Exactly solvable pieces for the spin-5/2 Heisenberg model on the hyperoctagon lattice

Spins 5/2 sit on the infinite hyperoctagon lattice (the cubic three-coordinated net (10,3)-a). Its 3D cell has four sites (A1 to A4), and A3(0,1,0) is A3 shifted by (0,1,0) cells. Each cell's six bonds are equivalent, with J = 1: A1–A2, A1–A3(0,1,0), A1–A4(0,0,−1), A2–A3, A2–A4, A3–A4(1,0,0).
H = Σ J Sᵢ·Sⱼ counts each bond once, with ħ = 1. Bound the ground-state energy per site, e.

Decimal bounds are rounded outwards (lower ones down, upper ones up). Gaps and percentages come from the printed numbers.

Let c be the mean of ⟨S·S⟩ over the bonds. There are 3/2 bonds per site, so e = (3/2)c. An operator inequality on a small piece, averaged over its symmetry copies, constrains c in any state. Minimizing e under such constraints gives a lower bound. A piece's sites are numbered as listed, and a sum of spins shares its letter with its quantum number.

Single bonds allow −35/4 ≤ c ≤ 25/4, so e ≥ −105/8, with the optimum c = −35/4.

Stars.
(a) On the three-arm star {A1, A2, A3(0,1,0), A4(0,0,−1)}, K = S₂+S₃+S₄ and T = S₁+K give S₁·K = (1/2)T(T+1) − (1/2)K(K+1) − 35/8, with minimum −85/4 at (K, T) = (15/2, 5) (next −75/4 at (13/2, 4), then −65/4 at (11/2, 3)). Its three bonds give 3c ≥ −85/4, which the last optimum's −105/4 violates.
By (a), e = (1/2)(3c) ≥ −85/8, now at c = −85/12.

Trial states give upper bounds.
Put A2 down and A1, A3 and A4 up, reversing with each step along the first, second or third axis. Then 6 of 6 bonds are antiparallel, so c = −25/4 and e ≤ −75/8 = −9.375.
On each antiparallel bond, with i up and j down, now apply exp(−2iθ SˣᵢSʸⱼ), and write s = sin θ, u = cos θ. These gates commute, and a partner of spin S shortens a site's mean spin by u^(2S). Summing 2S over a site's partners gives m = 15. With g = uᵐ⁻¹, a gated bond's ⟨S·S⟩ is multiplied by gᵢgⱼ + s(gᵢ + gⱼ):
  c = −(25/4)u²⁸ − (25/2)su¹⁴
At s = 0.07, c ≈ −6.6801 and e ≤ −10.0201.

Each row keeps the pieces above it, except in the last column. Gaps run from the exact fractions above to the −10.0201 of the gated state, relative to its magnitude.
pieces added | inequalities kept for these pieces (the strongest for each left side) | e ≥ | gap | e ≥ from these and single bonds
single bonds | 2 | −13.1250 | 31% | −13.1250
stars | 1 | −10.6250 | 6.0% | −10.6250

So −10.6250 ≤ e ≤ −10.0201.